Bounds from concavity in the pair-hopping model on the triangular tube at n = 1

Spin-½ electrons move on an infinite one-dimensional lattice with sites A, B and C in each cell. Each cell's bonds, with the far end's cell offset in brackets, are of two types:
  α (legs): A–A(1), B–B(1), C–C(1), with t = 1, W = −1
  β (rungs): A–B, A–C, B–C, with t = 0.5, W = −0.25
Each site has four bonds.

  H = Σ_bonds [−t T_ij − W P_ij] + Σ_sites U d_i,

with T_ij = Σ_σ (c†_iσ c_jσ + h.c.), n_i = n_i↑ + n_i↓, d_i = n_i↑ n_i↓ and P_ij = c†_i↑ c†_i↓ c_j↓ c_j↑ + h.c. Here U = 4. There is n = 1 electron per site, and e is the ground-state energy per site. What do energy bounds at other values of U prove about w = ⟨∂H/∂U⟩ per site, in any ground state at U = 4?

Bounds on e and w are rounded outwards (lower ones down, upper ones up). Gaps come from the printed numbers.

Here w = ⟨d_i⟩, averaged over equivalent terms. The ground state at U = 4 is a trial state at any other U, so e(U) ≤ e(4) + (U − 4)w. A lower bound at a larger U therefore limits w from below, and one at a smaller U from above.

Lower bounds come from Anderson's argument. In a symmetry-averaged state equivalent terms have equal means, so one cell of H − μ Σ n_i has the same mean as any cluster operator h with the same total coefficient for each type of term. That mean is at least the lowest level of h over all particle numbers. All sites are equivalent. The coefficients are optimized on the sites A0 B0 A1 B1, and then on A0 B0 C0 A1 B1 C1 A2 B2, there with T_ij and S_i·S_j allowed on further pairs (S_i the spin at i), in 13 s a point. Sites are named by position, so B1 is site B of cell 1. Upper bounds are from matrix-product states of bond dimension up to 56. The gap between the two is given relative to the energy that the upper bound gains over uncorrelated sites, filled at random so as to minimize just the on-site terms. These have energy 0.

At U = 4, with sites numbered from 1 as listed, the coefficients on four sites, at μ = 0.81, round to
  h = −3(T_13 + T_24)/2 − 1.5(T_12 + T_34)/2 + 3(P_13 + P_24)/2 + 0.75(P_12 + P_34)/2 + 12(d_1 + d_2 + d_3 + d_4)/4 − 2.43(n_1 + n_2 + n_3 + n_4)/4.
With 0, 1, 2, … electrons the lowest levels are about 0.00, −2.86, −5.07, −5.519, −5.520, −3.73, −1.50, 2.50, 7.14. The proved minimum gives e ≥ [−5.5204 + 0.81 × 3]/3 ≥ −1.031.

At U = 8, the coefficients on four sites, at μ = 1.33, round to
  h = −3(T_13 + T_24)/2 − 1.5(T_12 + T_34)/2 + 3(P_13 + P_24)/2 + 0.75(P_12 + P_34)/2 + 24(d_1 + d_2 + d_3 + d_4)/4 − 3.99(n_1 + n_2 + n_3 + n_4)/4.
The levels are about 0.00, −3.25, −5.71, −6.196, −6.199, −2.19, 2.30, 8.77, 16.02. The proved minimum gives e ≥ [−6.1989 + 1.33 × 3]/3 ≥ −0.737.

The table's other lower bounds, including all those on 8 sites, come from separate certificates that are not shown. Unless stated otherwise, what follows uses the better lower bound in each row.
U | lower bound, 4 sites | lower bound, 8 sites | upper bound | gap
0 | −1.681 | −1.365 | – | –
1 | −1.404 | −1.140 | – | –
2 | −1.259 | −0.964 | −0.741 | 30%
3 | −1.136 | −0.819 | – | –
4 | −1.031 | −0.699 | −0.521 | 34%
6 | −0.863 | −0.526 | – | –
8 | −0.737 | −0.414 | −0.317 | 31%
12 | −0.564 | −0.285 | – | –
16 | −0.453 | −0.215 | – | –

The chords from U = 4 are:
  to 0: w ≤ (−0.521 + 1.365)/4 ≤ 0.211
  to 1: w ≤ (−0.521 + 1.140)/3 ≤ 0.207
  to 2: w ≤ (−0.521 + 0.964)/2 ≤ 0.222
  to 3: w ≤ (−0.521 + 0.819) ≤ 0.298
  to 6: w ≥ (−0.526 + 0.521)/2 ≥ −0.003
  to 8: w ≥ (−0.414 + 0.521)/4 ≥ 0.026
  to 12: w ≥ (−0.285 + 0.521)/8 ≥ 0.029
  to 16: w ≥ (−0.215 + 0.521)/12 ≥ 0.025
So 0.029 ≤ w ≤ 0.207, from U = 12 and 1. The trial state has 0.078 (uncertified). With four sites the range is 0.005 to 0.290. The short chord to 6 is not the best, and over so small a step the gap 0.178 amounts to 0.089 in w.

At U = 2 the best chords go to 8 and 0: w ≥ (−0.414 + 0.741)/6 ≥ 0.054 and w ≤ (−0.741 + 1.365)/2 ≤ 0.312, against 0.156 in the trial state.
At U = 8 the best chords go to 16 and 4: w ≥ (−0.215 + 0.317)/8 ≥ 0.012 and w ≤ (−0.317 + 0.699)/4 ≤ 0.096, against 0.032 in the trial state.
These two ranges overlap, so they do not prove that w changes at all. Concavity also fills in the table: e(5) is at least the average of −0.699 and −0.526, so at least −0.613, and at most −0.521 + 1 × (0.207) ≤ −0.314.